Temple and Schur bounds for V₅ as a 5-site fragment of the face-centred cubic lattice

All 5 sites are V⁴⁺ (s = 1/2). H = Σ J Sᵢ·Sⱼ over 5 bonds (model values, cm⁻¹):
J = 250 on 1–4
J = 220 on 1–3
J = 200 on 2–4, 3–4, 4–5
Bound E(S), the lowest energy of total spin S, and find the ground state's spin.

Bounds are rounded outwards (lower ones down, upper ones up), and the squared elements w and the terms of Schur's sum are rounded up. Errors and differences come from the printed numbers.

With S(…) summing spins, H is H₀ = 220 S₁·S₃ + 200 S(1,2,3,5)·S₄ plus V = 50 S₁·S₄. If S(1,3), S(1,3,5) and S(1,2,3,5) have spins a, b and c, H₀ has Kambe's levels ε = 110 a(a+1) − 100 c(c+1) + 100 S(S+1) − 240. Also 50 S₁·S₄ ≥ −50×(1/2)×(1/2 + 1) = −37.5.

By Weyl, a sector's nth level is at least its nth ε − 37.5; ρ is this bound for n = 2. Its first Kambe state has ⟨H⟩ = η ≥ E, where each bond of V adds J × projection factors × the dot product of the groups it joins. V's squared elements w to other states follow from 6j symbols, and only nonzero ones are listed. Temple gives E ≥ η − Σw/(ρ − η) if η < ρ. The Schur complement gives E ≥ L if L < ρ and Σ w/(ε − 37.5 − L) ≤ η − L.

S = 1/2, 5 multiplets: (a, b, c) = (0, 1/2, 1) at ε = −365, (0, 1/2, 0) at −165, (1, 1/2, 1) at −145, (1, 3/2, 1) at −145, …
  η = −365 + 0 = −365, and ρ = −202.5.
  To (1, 1/2, 1) at −145: w = 50²×1/12 < 208.34
  To (1, 3/2, 1) at −145: w = 50²×1/24 < 104.17
  To (1, 1/2, 0) at 55: w = 50²×1/16 = 156.25
  Temple: E ≥ −365 − 468.76/162.5 ≥ −367.89.
  Schur: L = −367.1 works, as 208.34/184.6 + 104.17/184.6 + 156.25/384.6 ≤ 1.1287 + 0.5644 + 0.4063 = 2.0994 ≤ 2.1.

S = 3/2, 4 multiplets: (a, b, c) = (1, 3/2, 2) at ε = −245, (0, 1/2, 1) at −65, (1, 1/2, 1) at 155, (1, 3/2, 1) at 155.
  η = −245 + 50×(1/4)×(−3/2) = −263.75, and ρ = −102.5.
  To (0, 1/2, 1) at −65: w = 50²×5/32 < 390.63
  To (1, 1/2, 1) at 155: w = 50²×5/96 < 130.21
  To (1, 3/2, 1) at 155: w = 50²×5/192 < 65.105
  Temple: E ≥ −263.75 − 585.945/161.25 ≥ −267.39.
  Schur: L = −266.64 works, as 390.63/164.14 + 130.21/384.14 + 65.105/384.14 ≤ 2.3799 + 0.339 + 0.1695 = 2.8884 ≤ 2.89.

Diagonalization certifies −366.958 ≤ E(1/2) ≤ −366.957. Errors from that upper end, relative to η − E ≈ −365 + 366.957 = 1.957, with Schur and Ritz keeping the lowest Kambe states exactly:
  Weyl: ≥ −402.5 (1816%)
  Temple: ≥ −367.89 (48%)
  1 to 2 states: ≥ −367.1 (7.3%), ≤ −365 (100%)
  4 states: ≥ −367.003 (2.4%), ≤ −366.49 (24%)
With the true second level, about −189.29, in place of ρ, Temple's formula would give −365 − 468.76/175.71 ≈ −367.67, an error of 36%.

For other spins Weyl gives E(5/2) ≥ 217.5 from (1, 3/2, 2). So S = 1/2 is lowest, by between −266.64 + 366.957 = 100.317 and −263.75 + 366.958 = 103.208 cm⁻¹.